A Landau-level droplet of eight bosons at L = 49 with V₀ and V₂ repulsion: bounds from smaller clusters

Eight bosons in the plane are restricted to one Landau level, with orbitals of angular momentum 0, 1, 2, … and total angular momentum L = 49, which leaves 27,493 states. A pair of relative angular momentum m (even) has the energy V_m = 1 at m = 0, 0.5 at m = 2 and 0 beyond. Bound the least interaction energy E.

Bounds are rounded outwards (lower ones down, upper ones up), the certificate's constant down, and the first term of each S(x) up. Gaps come from the printed numbers.

The energy is Σ V_m n_m, where n_m ≥ 0 is the mean number of pairs with that m, so conditions on the n_m bound it from below. The m of the 28 pairs sum to 8/2 times the part of L that isn't in the centre of mass, so Σ m n_m ≤ 8·49/2 = 196, a mean m ≤ 7. That allows n₄ = 28, so it gives only E ≥ 0.

The guiding-centre structure factor at wave number √x is a mean square. Averaged over directions, that says S(x) = 4 exp(x/2) + Σ n_m L_m(x) ≥ 0, with Laguerre's L_m. With the first term rounded up, that optimum has S(0.8) ≈ 5.97 + 28·(−0.604) ≈ −10.9. Imposing it at 19 points up to x = 5 gives 1.30, at n₀ ≈ 1.30, n₄ ≈ 17.97, n₁₄ ≈ 7.78 and n₁₆ ≈ 0.954 (rounded afterwards). The rounded certificate is V_m ≥ 0.4152 − 0.03639 m + 0.5668 L_m(0.6) + 0.01797 L_m(1.2) for m = 0, 2, …, 48, so E ≥ 28·0.4152 − 0.03639·196 − 0.5668·5.4 − 0.01797·7.29 ≥ 1.30.

Clusters give another bound. Let e_k(M) be the least energy of k particles with angular momentum M. Any k of the eight have the same energy per pair as the whole, and a mean internal M ≤ 49(k − 1)/7, so the lower convex hull of e_k over all M ≤ 49 bounds that energy. Only M near the mean are listed, but the hull also takes in the others, bounded by diagonalization or by the hull for k − 1.
k = 3, mean M ≤ 14: the bound on e₃(12) is already 0, so there is no gain.
k = 4, mean M ≤ 21: for M = 16 to 26, e₄ ≥ 0.5389, 0.5389, 0.5354, 0.5354, 0.1596, 0.1596, 0.1596, 0.1596, 0, 0, 0. The hull rests on M = 20 and 24, so E ≥ (28/6)·[(3/4)·0.1596 + (1/4)·0] ≥ 0.55.
k = 5, mean M ≤ 28: for M = 23 to 33, e₅ ≥ 1.2791, 1.141, 0.9999, 0.9999, 0.8189, 0.7822, 0.7822, 0.4755, 0.4755, 0.3893, 0.3893. The hull rests on M = 25 and 30, so E ≥ (28/10)·[(2/5)·0.9999 + (3/5)·0.4755] ≥ 1.91.

From above, the best single configuration, in the orbitals 0² 4¹ 9⁵ (exponents are occupations), has n₀, n₂, …, n₁₄ ≈ 4.02, 4.29, 6.98, 4.65, 1.08, 0.98, 2.38, 0.79 and, from all its unrounded n_m, E ≤ 6.17. Diagonalization gives 2.08, 3.14, 9.38, 3.30, 2.14, 1.48, 1.92, 1.89 and E ≤ 3.65, with one unit of L in the centre of mass.
bound | largest matrix | E ≥ | gap/3.65 | time
pairs | 1 | 0.00 | 100% | –
pairs and S(x) | 1 | 1.30 | 64% | 30 ms
k = 3 | 40 | 0.00 | 100% | 20 ms
k = 4 | 206 | 0.55 | 85% | 70 ms
k = 5 | 1469 | 1.91 | 48% | 3 s

For L = 46 to 51, the best of these methods, rerun at each L (reaching k = 5, 5, 5, 5, 5 and 4, with clusters capped at 1,600 states), put E in [2.42, 4.08], [2.25, 3.86], [2.08, 3.65], [1.91, 3.65], [1.75, 3.54], [1.06, 3.44].